Onsager's bound for Po¹⁰⁺

In atomic units and in the continuum, 74 electrons around a fixed charge 84 have H = Σ (pᵢ²/2 − 84/rᵢ) + Σ 1/rᵢⱼ, with 2701 pairs. Bound the lowest energy E.

Final and intermediate bounds are rounded outwards (lower ones down, upper ones up), with their coefficients rounded in the safe direction. Gaps and percentages come from the printed numbers.

1. Bare shells. The repulsion is positive and can be dropped. The levels −3528/n², with 2n² places each, fill as 2, 8, 18, 32, 14, so E ≥ −3528·(2 + 8/4 + 18/9 + 32/16 + 14/25) ≥ −30200.

2. Screened shells. Let v = δ/(e^(δr) − 1). Lowering the centrifugal 1/r² to v² + δv makes −84v solvable (Eckart), with levels −(84/n − nδ/2)²/2 for all ℓ < n. Once n²δ ≥ 168 a level counts as 0, which is higher. Their filled sum is at least
S = −(84 − δ/2)² − 4(42 − δ)² − 9(28 − 3δ/2)² − 16(21 − 2δ)² = −28224 + 2520δ − 177δ²/2, if δ ≥ 6.72, which unbinds n = 5 and leaves 14 of the 74 at zero energy.
A cloud with potential Q(1/r − v) turns p²/2 − 84/r into Q/84 of the screened operator plus 1 − Q/84 of the bare one, and each is filled separately.

3. Onsager's inequality. The kernel (1 − e^(−μr))/r < 1/r is positive definite, and completing its square about a potential u(r)/r with u(0) = 0 gives Σ 1/rᵢⱼ ≥ Σ u(rᵢ)/rᵢ − ½∫(u′² + u″²/μ²)dr − 37μ. For u = Q(1 − rv) the integral term is Q²(δ + δ³/(5μ²))(15 − π²)/36, and (15 − π²)/36 < 1/7. The best μ/δ is near (2Q²/1295)^(1/3). Here and below, the rows show the best Q from a scan of integers, and a few others.
Q = 37, μ = 1.3δ: E ≥ (37/84)S − (47/84)·30200 − (1369/7 + 1369/(35·1.3²) + 74·1.3/2)δ ≥ −29330 + 843.1δ − 38.99δ², at least −24780 for δ = 11.
Q = 55, μ = 1.7δ: E ≥ (55/84)S − (29/84)·30200 − (3025/7 + 3025/(35·1.7²) + 74·1.7/2)δ ≥ −28910 + 1125δ − 57.95δ², at least −23460 for δ = 9.7.
Q = 74, μ = 2δ: E ≥ (37/42)S − (5/42)·30200 − (5476/7 + 5476/(35·2²) + 74·2/2)δ ≥ −28460 + 1324δ − 77.97δ², at least −22840 for δ = 8.5.
Q = 83, μ = 2.2δ: E ≥ (83/84)S − (1/84)·30200 − (6889/7 + 6889/(35·2.2²) + 74·2.2/2)δ ≥ −28250 + 1383δ − 87.45δ², at least −22790 for δ = 7.9.

4. A trial state. For this bound, take the filling 1s² 2p⁶ 2s² 3d¹⁰ 3s² 3p⁶ 4f¹⁴ 4s² 4p⁶ 4d¹⁰ 5g¹⁴, which needn't be the atom's own. Average over determinants and drop exchange. By Newton's theorem each pair repels by at most ⟨1/r⟩ of its later member, so each subshell sees a point charge Z* and can be hydrogenic. Within a nodeless one there is a further factor 1 − C(4n, 2n)/16ⁿ, at most 5/8 for 1s, 0.73 for 2p, 0.78 for 3d, 0.81 for 4f and 0.83 for 5g. Some combination of hydrogenic 3d and 4d is orthogonal to the 3d already chosen, and serves as 4d with energy at most −Z*²/32; likewise for 2s, 3s, 3p, 4s and 4p.
1s²: Z* = 84 − 5/16 = 83.6875, energy −2·83.6875²/2 ≤ −7003
2p⁶: Z* = 84 − 2 − 2.5·0.73 = 80.175, energy −6·80.175²/8 ≤ −4821
2s²: Z* = 84 − 8 − 0.5 = 75.5, energy −2·75.5²/8 ≤ −1425
3d¹⁰: Z* = 84 − 10 − 4.5·0.78 = 70.49, energy −10·70.49²/18 ≤ −2760
3s²: Z* = 84 − 20 − 0.5 = 63.5, energy −2·63.5²/18 ≤ −448
3p⁶: Z* = 84 − 22 − 2.5 = 59.5, energy −6·59.5²/18 ≤ −1180
4f¹⁴: Z* = 84 − 28 − 6.5·0.81 = 50.735, energy −14·50.735²/32 ≤ −1126
4s²: Z* = 84 − 42 − 0.5 = 41.5, energy −2·41.5²/32 ≤ −107
4p⁶: Z* = 84 − 44 − 2.5 = 37.5, energy −6·37.5²/32 ≤ −263
4d¹⁰: Z* = 84 − 50 − 4.5 = 29.5, energy −10·29.5²/32 ≤ −271
5g¹⁴: Z* = 84 − 60 − 6.5·0.83 = 18.605, energy −14·18.605²/50 ≤ −96
The sum gives E ≤ −19500.

Result: −22790 ≤ E ≤ −19500. Relative to the trial state's total binding, 19500, the gaps are 54.9% (no repulsion) and 16.9% (Onsager). Screening with Q = 83 closes 69.3% of the first gap.

Uncertified slack: at Q = 83 and δ = 7.9 the true one-particle levels are 1s² −3208, 2s² −585, 2p⁶ −580, 3s² −133, 3p⁶ −129, 3d¹⁰ −119, 4s² −16, 4p⁶ −12, 4d¹⁰ −5.2, 5s² −0.27, 5p⁶ −0.12, 6s² −0.089, 5d¹⁰ −0.056, 6p⁶ −0.055, 7s² −0.044. They sum to about −13454, against (83/84)S − (1/84)·30200 ≈ −14034, so step 2 loses 580. A numerical mean field with exchange gives −20649, which is 1149 below the trial bound. That leaves 1561 of the gap 3290 to Onsager's step and that estimate's own error.

Second case. Onsager's bound for Th¹⁶⁺. 74 electrons around a fixed charge 90 have H = Σ (pᵢ²/2 − 90/rᵢ) + Σ 1/rᵢⱼ, with 2701 pairs.

1. Bare shells. The levels −4050/n², with 2n² places each, fill as 2, 8, 18, 32, 14, so E ≥ −4050·(2 + 8/4 + 18/9 + 32/16 + 14/25) ≥ −34670.

2. Screened shells. Their filled sum is at least
S = −(90 − δ/2)² − 4(45 − δ)² − 9(30 − 3δ/2)² − 16(45/2 − 2δ)² = −32400 + 2700δ − 177δ²/2, if δ ≥ 7.2, which unbinds n = 5 and leaves 14 of the 74 at zero energy.

3. One kernel for everything. The kernel w = 1/r − v has a positive Fourier transform (Mathieu's inequality), and w(0) = δ/2. So the w-energy of 74 unit charges and a central −Q, self-energies included, isn't negative: Σ 1/rᵢⱼ ≥ QΣ w(rᵢ) − (74 + Q²)δ/4.
Q = 37: E ≥ (37/90)S − (53/90)·34670 − (74/4 + 1369/4)δ ≥ −33740 + 749.2δ − 36.39δ², at least −29890 for δ = 10.
Q = 48: E ≥ (8/15)S − (7/15)·34670 − (74/4 + 2304/4)δ ≥ −33460 + 845.5δ − 47.2δ², at least −29680 for δ = 9.
Q = 74: E ≥ (37/45)S − (8/45)·34670 − (74/4 + 5476/4)δ ≥ −32810 + 832.5δ − 72.77δ², at least −30590 for δ = 7.2.

4. Onsager's inequality. The kernel (1 − e^(−μr))/r < 1/r is positive definite, and completing its square about a potential u(r)/r with u(0) = 0 gives Σ 1/rᵢⱼ ≥ Σ u(rᵢ)/rᵢ − ½∫(u′² + u″²/μ²)dr − 37μ. The best μ/δ is near (2Q²/1295)^(1/3).
Q = 37, μ = 1.3δ: E ≥ (37/90)S − (53/90)·34670 − (1369/7 + 1369/(35·1.3²) + 74·1.3/2)δ ≥ −33740 + 843.1δ − 36.39δ², at least −28870 for δ = 12.
Q = 55, μ = 1.7δ: E ≥ (11/18)S − (7/18)·34670 − (3025/7 + 3025/(35·1.7²) + 74·1.7/2)δ ≥ −33290 + 1125δ − 54.09δ², at least −27450 for δ = 10.
Q = 74, μ = 2δ: E ≥ (37/45)S − (8/45)·34670 − (5476/7 + 5476/(35·2²) + 74·2/2)δ ≥ −32810 + 1324δ − 72.77δ², at least −26790 for δ = 9.1.
Q = 83, μ = 2.2δ: E ≥ (83/90)S − (7/90)·34670 − (6889/7 + 6889/(35·2.2²) + 74·2.2/2)δ ≥ −32580 + 1383δ − 81.62δ², at least −26730 for δ = 8.5.

5. A trial state.
1s²: Z* = 90 − 5/16 = 89.6875, energy −2·89.6875²/2 ≤ −8043
2p⁶: Z* = 90 − 2 − 2.5·0.73 = 86.175, energy −6·86.175²/8 ≤ −5569
2s²: Z* = 90 − 8 − 0.5 = 81.5, energy −2·81.5²/8 ≤ −1660
3d¹⁰: Z* = 90 − 10 − 4.5·0.78 = 76.49, energy −10·76.49²/18 ≤ −3250
3s²: Z* = 90 − 20 − 0.5 = 69.5, energy −2·69.5²/18 ≤ −536
3p⁶: Z* = 90 − 22 − 2.5 = 65.5, energy −6·65.5²/18 ≤ −1430
4f¹⁴: Z* = 90 − 28 − 6.5·0.81 = 56.735, energy −14·56.735²/32 ≤ −1408
4s²: Z* = 90 − 42 − 0.5 = 47.5, energy −2·47.5²/32 ≤ −141
4p⁶: Z* = 90 − 44 − 2.5 = 43.5, energy −6·43.5²/32 ≤ −354
4d¹⁰: Z* = 90 − 50 − 4.5 = 35.5, energy −10·35.5²/32 ≤ −393
5g¹⁴: Z* = 90 − 60 − 6.5·0.83 = 24.605, energy −14·24.605²/50 ≤ −169
The sum is −22953, and rounding up, E ≤ −22950.

Result: −26730 ≤ E ≤ −22950. Relative to the trial state's total binding, 22950, the gaps are 51.1% (no repulsion), 29.3% (Onsager, one kernel) and 16.5% (Onsager). Screening with Q = 83 closes 67.7% of the first gap.

Uncertified slack: at Q = 83 and δ = 8.5 the true one-particle levels are 1s² −3706, 2s² −693, 2p⁶ −688, 3s² −172, 3p⁶ −167, 3d¹⁰ −156, 4s² −32, 4p⁶ −28, 4d¹⁰ −20, 4f¹⁴ −7.0, 5s² −5.5, 5p⁶ −4.4, 5d⁶ −2.7. They sum to about −16416, against (83/90)S − (7/90)·34670 ≈ −17308, so step 2 loses 892. A numerical mean field with exchange gives −24281, which is 1331 below the trial bound. That leaves 1557 of the gap 3780 to Onsager's step and that estimate's own error.